⁴⁸Sc in the f7/2–p3/2 shell model with a Gaussian force

⁴⁸Sc is modelled as one proton and seven neutrons outside an inert ⁴⁰Ca core, in the finite basis of the orbits 0f7/2 and 1p3/2 at ε = 0 and 2.1 MeV. They interact only through the force v exp(−r₁₂²/(0.6 b)²), for oscillator orbitals of length b, with v = −60, −60, 0 and 0 MeV in triplet-even, singlet-even, triplet-odd and singlet-odd states. Bound the ground-state energy E, the lowest of 904 levels.

Bounds are rounded outwards (lower ones down, upper ones up). Gaps come from the printed numbers, and each set of other percentages is rounded to sum to 100%, counting any unlisted rest.

Diagonal elements of the interaction V, in MeV:
f7/2–f7/2, J = 0…7: −1.76, −0.95, −0.50, −0.52, −0.26, −0.53, −0.16, −1.13
f7/2–p3/2, J = 2…5: −0.48, −0.55, −0.11, −1.05 (T = 0) and −0.72, −0.03, −0.25, 0 (T = 1)
p3/2–p3/2, J = 0…3: −1.30, −0.80, −0.34, −1.03
Between J = 0 pairs in f7/2, p3/2, V ≈ [−1.76, −0.65; −0.65, −1.30].

Average over all determinants of protons (f7/2)¹, neutrons (f7/2)⁷. Pair counts times means of the unrounded V, isospin 0 then 1, are 3.9375·(−0.8139) + 24.0625·(−0.3111) for f7/2–f7/2. With Σε = 0, this centroid gives E ≤ −10.69.

H is the sum over 28 pairs of V + (ε₁ + ε₂)/7, whose lowest eigenvalues, with their (J, T), are at least −2.068 (0, 1), −1.134 (7, 0), −1.100 (1, 0) and −1.080 (5, 0). So E ≥ 28·(−2.068) ≥ −57.91. By Yang's bound one pair state holds at most 8·18/(2·24) = 3 pairs, so filling the multiplets gives E ≥ 9·(−2.068) + 19·(−1.134) ≥ −40.16.

Minimizing ⟨H⟩ over two-body density matrices that obey necessary conditions gives a lower bound. Coupled to good angular momentum, the matrix has 30 entries, with ⟨T²⟩ ≥ 12. D, Q and G require ⟨O†O⟩ ≥ 0 for O = aa, a†a† and a†a, and T1 and T2 require ⟨O†O + OO†⟩ ≥ 0 for a†a†a† and a†a†a, in blocks labelled by the rank and isospin of O. Where a row's optimum clearly violates a block not yet imposed, one is named. The last row gives up isospin averaging, to fix exactly Z = 1 valence proton.
conditions | blocks, largest size | E ≥ | gap | violated eigenvalue | time
D | 12, 3 | −57.90 | 2098% | G(1, 0): −2.4 | 20 ms
DQ | 24, 3 | −57.90 | 2098% | G(1, 0): −2.4 | 30 ms
DG | 28, 4 | −14.48 | 142% | T2(9/2, 1/2): −0.082 | 40 ms
DQG | 40, 4 | −14.48 | 142% | T2(9/2, 1/2): −0.082 | 70 ms
+T1 | 58, 12 | −14.46 | 141% | T2(9/2, 1/2): −0.067 | 0.1 s
+T2 | 79, 34 | −13.35 | 91% | – | 0.4 s
+sharp Z | 86, 68 | −11.93 | 27% | – | 3 s
From above, Hartree–Fock (0.4 s) gives −10.95 and diagonalization (904 states, 50 ms) gives −11.32. So −11.93 ≤ E ≤ −11.32 MeV, with the lower bound from the +sharp Z row, whose own certificate isn't printed. Gaps to that upper bound are shares of 2.22 MeV, the depth of V's lowest eigenvalue.

In the trial state, the DQG certificate's squares make up its gap of 3.16 MeV (G 62%, D 38%). Of its 16 G blocks, these matter most. Listed, from unrounded values, are the lowest eigenvalue at the DQ optimum, the MeV lost if the block is dropped, its squares' value in the trial state, and the main transitions in its leading square.
block | eigenvalue | loss | value | transitions
(3, 0) | −2.44 | 2.5 | 0.17 | 72% p3/2→p3/2, 26% f7/2→f7/2
(5, 0) | −2.44 | 2.3 | 0.37 | 62% p3/2→f7/2, 35% f7/2→f7/2
(1, 0) | −2.44 | 1.6 | 0.36 | 87% p3/2→p3/2, 13% f7/2→f7/2
(7, 0) | −2.44 | 0.97 | 0.93 | 100% f7/2→f7/2
(2, 0) | −1.63 | 0.062 | 0.06 | 86% p3/2→f7/2, 10% f7/2→p3/2
(0, 1) | 0.62 | 0.021 | 0.03 | 100% p3/2→p3/2
(2, 1) | −0.35 | 0.0089 | 0.02 | 86% p3/2→f7/2, 14% p3/2→p3/2

The orbits' occupations (uncertified), and the number of pairs in the fullest J = 0 isotriplet, with I the total spin:
optimum | f7/2 | p3/2 | pairs | ⟨I²⟩
DQ | 6.52 | 1.48 | 28.00 | −649.2
DQG | 7.64 | 0.36 | 1.97 | 0.0
+T1 | 7.58 | 0.42 | 1.97 | 0.0
+T2 | 7.77 | 0.23 | 1.78 | 0.5
Hartree–Fock | 7.97 | 0.03 | 0.87 | 35.1
diagonalization | 7.91 | 0.09 | 1.01 | 42.0

With ⟨H⟩ ≤ −11.32 added, the last rung proves that the lowest state has, on average, 7.06 to 7.98 nucleons in f7/2 and 0.02 to 0.94 in p3/2.